An electron in a layer with image forces, an electric field and a Robin wall: Temple and Lehmann bounds

In effective atomic units, H = −½ d²/dz² − 0.25/z + 0.1z acts in the 1D continuum region 0 < z < 4, with ψ = 0 at z = 0 and ∂ψ/∂z = 0.25ψ at z = 4. The 1/z term is the attraction to an image charge. The electric force is 0.1, towards the left wall. Enclose E, the second level.

Bounds, including intermediate ones, are rounded outwards (lower ones down, upper ones up). Gaps and percentages come from the printed numbers.

If E < ρ ≤ E₃, the third level, then (H − E)(H − ρ) ≥ 0. That gives Temple's E ≥ ⟨H⟩ − variance/(ρ − ⟨H⟩) whenever ⟨H⟩ < ρ. A polynomial with two nodes whose local energy Hψ/ψ is proved to exceed 1.85 shows that E₃ does too. Rounding down, take ρ = 1.8.

Put z = 4x and write ψ = f(x). On 0 < x < 1,
  Hf = [−5x f″ − (10 − 64x²)f]/(160x).
The measure is dx, and f needs f(0) = 0 and f′(1) = f(1). The first three basis functions are
  f₁ = x,  Hf₁ = −1/16 + (2/5)x²
  f₂ = 2x² − x³,  Hf₂ = −1/8 + (1/16)x + (1/16)x² + (4/5)x³ − (2/5)x⁴
  f₃ = 3x³ − 2x⁴,  Hf₃ = −(9/16)x + (9/16)x² + (1/8)x³ + (6/5)x⁴ − (4/5)x⁵
i, j | ⟨fᵢ, fⱼ⟩ | ⟨fᵢ, Hfⱼ⟩ | ⟨Hfᵢ, Hfⱼ⟩
1, 1 | 1/3 | 11/160 | 1847/96000
1, 2 | 3/10 | 323/4800 | 1189/53760
2, 2 | 29/105 | 233/3360 | 21803/806400
1, 3 | 4/15 | 143/2240 | 3077/134400
2, 3 | 1/4 | 49/720 | 57307/2016000
3, 3 | 29/126 | 73/1050 | 1484891/44352000

The 2×2 secular equation 25600ε² − 21440ε + 2969 = 0 has roots 0.17509 and 0.66242 (rounded up), so E ≤ 0.66242. Lehmann's vector, which maximizes the Temple bound, is near
  f = 13f₁ − 15f₂ = 13x − 30x² + 15x³,
  Hf = 17/16 − (15/16)x + (341/80)x² − 12x³ + 6x⁴,
with ⟨H⟩ = 657/992 ≈ 0.66230 and variance 0.041894. Subtracting 0.041894/1.1377 ≈ 0.03682 gives E ≥ 0.6254.
The 3×3 secular equation ε³ − 2.81989ε² + 1.77569ε − 0.229753 ≈ 0 has roots 0.17501, 0.66212 and 1.9828 (rounded up), so E ≤ 0.66212. Lehmann's vector is near
  f = 4f₁ − 2f₂ − 3f₃ = 4x − 4x² − 7x³ + 6x⁴,
  Hf = (25/16)x − (17/80)x² − (79/40)x³ − (14/5)x⁴ + (12/5)x⁵,
with ⟨H⟩ = 443/650 ≈ 0.68154 and variance 0.03653. Subtracting 0.03653/1.118 ≈ 0.03267 gives E ≥ 0.6488.

More polynomials close the gap, which is given relative to Δ = E₃ − E ≈ 1.20:
functions | Ritz upper | Temple with Ritz's vector | Lehmann lower | gap/Δ | seconds
2 | 0.663 | 0.625 | 0.625 | 0.032 | 0.003
3 | 0.663 | 0.631 | 0.650 | 0.011 | 0.005
4 | 0.65692 | 0.65634 | 0.65674 | 1.5e-4 | 0.007
5 | 0.656835 | 0.656665 | 0.656772 | 5.3e-5 | 0.007
7 | 0.6568272687 | 0.6568272487 | 0.6568272599 | 7.3e-9 | 0.009

At ρ = 1.8, raising the lower bound from 0.650 to 0.6568272599 closes 53% of the 3-function gap.

Local-energy bounds on the same level as the outer wall moves:
outer wall's z | lower | upper
2.8 | 1.2116 | 1.2117
3.6 | 0.7704 | 0.7705
4 | 0.6568 | 0.6569
5.2 | 0.5095 | 0.5096